A characteristic polynomial for hard-core bosons on two triangles that share a side

The bonds ⟨ij⟩ are 1–2, 1–3, 2–3, 2–4, 3–4. N bosons, at most one to a site, have H = Σ [V nᵢnⱼ − t(bᵢ†bⱼ + bⱼ†bᵢ)]. Enclose the lowest eigenvalue E₀ for
  (a) N = 2; t = 3 on 2–3 and 1 elsewhere; V = 3 on 2–3 and 8 elsewhere
  (b) N = 2; t = 3 on 2–3 and 1 elsewhere; V = −1 on 2–3 and 4 elsewhere
  (c) N = 2; t = 3 on 2–3 and 1 elsewhere; V = 8
  (d) N = 2; t = 1; V = −1 on 2–3 and 6 elsewhere

Bounds are rounded outwards (lower ones down, upper ones up). Percentages come from the rounded numbers as printed.

(a) No off-diagonal element is positive, so by Perron–Frobenius some ground state is nonnegative and has every symmetry. Up to the site permutations (1 4) and (2 3), the amplitudes (with their weights) are ψ₁ on 1100 (4), ψ₂ on 1001 (1), ψ₃ on 0110 (1). The weight w counts the configurations that share an amplitude. H is symmetric for the squared norm Σ wψ², and ⟨H⟩ = Σ wψ(Hψ)/Σ wψ². On the amplitudes, H acts as
  (Hψ)₁ = 5ψ₁ − ψ₂ − ψ₃
  (Hψ)₂ = −4ψ₁
  (Hψ)₃ = −4ψ₁ + 3ψ₃
The sums of the principal minors, size by size, are 5 + 3 = 8; −4 + 11 = 7; −12. So q(x) = det(x − H) = x³ − 8x² + 7x + 12.

Expand about a whole number just below the spectrum: q(−1 + u) = u³ − 11u² + 26u − 4. The roots u are real because H is Hermitian, and positive because the signs alternate. With cₖ the coefficient of uᵏ, Σ 1/u = −c₁/c₀ and Σ 1/u² = (c₁² − 2c₀c₂)/c₀², and each sum exceeds the term of the lowest root. Σ 1/u = 13/2 gives E₀ ≥ −0.8462 (Newton's step), and Σ 1/u² = (26² − 2·4·11)/4² gives E₀ ≥ −1 + 4/√588 ≥ −0.8351. The quotient of the sums is a weighted mean of the roots, so E₀ ≤ −1 + 26·4/588 ≤ −0.8231. The trial state ψ = (1, 5, 1) has Hψ = (−1, −4, −1) and ⟨H⟩ = (−4 − 20 − 1)/(4 + 25 + 1) = −5/6 ≤ −0.8333.

Hence −0.8351 ≤ E₀ ≤ −0.8333, a gap of 0.22% of the trial energy's depth below the best unsymmetrized configuration (at 0). Numerically (uncertified) E₀ ≈ −0.83478, so the upper bound has 82% of the slack.

(b) Now
  (Hψ)₁ = ψ₁ − ψ₂ − ψ₃
  (Hψ)₂ = −4ψ₁
  (Hψ)₃ = −4ψ₁ − ψ₃
The minors add to 1 − 1 = 0; −4 − 5 = −9; 4. So q(x) = x³ − 9x − 4.

Now q(−3 + u) = u³ − 9u² + 18u − 4. Σ 1/u = 9/2 gives E₀ ≥ −2.7778, and Σ 1/u² = (18² − 2·4·9)/4² gives E₀ ≥ −3 + 4/√252 ≥ −2.7481. Their quotient gives E₀ ≤ −3 + 18·4/252 ≤ −2.7142. The trial state ψ = (4, 6, 9) has Hψ = (−11, −16, −25) and ⟨H⟩ = (−176 − 96 − 225)/(64 + 36 + 81) = −497/181 ≤ −2.7458.

Hence −2.7481 ≤ E₀ ≤ −2.7458, a gap of 0.13% of the trial energy's depth below the best unsymmetrized configuration (at −1). Numerically E₀ ≈ −2.74657, so the lower bound has 67% of the slack.

(c) Now
  (Hψ)₁ = 5ψ₁ − ψ₂ − ψ₃
  (Hψ)₂ = −4ψ₁
  (Hψ)₃ = −4ψ₁ + 8ψ₃
The minors add to 5 + 8 = 13; −4 + 36 = 32; −32. So q(x) = x³ − 13x² + 32x + 32.

Now q(−1 + u) = u³ − 16u² + 61u − 14. Σ 1/u = 61/14 gives E₀ ≥ −0.7705, and Σ 1/u² = (61² − 2·14·16)/14² gives E₀ ≥ −1 + 14/√3273 ≥ −0.7553. Their quotient gives E₀ ≤ −1 + 61·14/3273 ≤ −0.7390. The trial state ψ = (2, 11, 1) has Hψ = (−2, −8, 0) and ⟨H⟩ = (−16 − 88)/(16 + 121 + 1) = −52/69 ≤ −0.7536.

Hence −0.7553 ≤ E₀ ≤ −0.7536, a gap of 0.23% of the trial energy's depth below the best unsymmetrized configuration (at 0). Numerically E₀ ≈ −0.75499, so the upper bound has 82% of the slack.

(d) Now
  (Hψ)₁ = 5ψ₁ − ψ₂ − ψ₃
  (Hψ)₂ = −4ψ₁
  (Hψ)₃ = −4ψ₁ − ψ₃
The minors add to 5 − 1 = 4; −4 − 9 = −13; 4. So q(x) = x³ − 4x² − 13x − 4.

Now q(−2 + u) = u³ − 10u² + 15u − 2. Σ 1/u = 15/2 gives E₀ ≥ −1.8667, and Σ 1/u² = (15² − 2·2·10)/2² gives E₀ ≥ −2 + 2/√185 ≥ −1.8530. Their quotient gives E₀ ≤ −2 + 15·2/185 ≤ −1.8378. The trial state ψ = (2, 4, 9) has Hψ = (−3, −8, −17) and ⟨H⟩ = (−24 − 32 − 153)/(16 + 16 + 81) = −209/113 ≤ −1.8495.

Hence −1.8530 ≤ E₀ ≤ −1.8495, a gap of 0.41% of the trial energy's depth below the best unsymmetrized configuration (at −1). Numerically E₀ ≈ −1.85235, so the upper bound has 81% of the slack.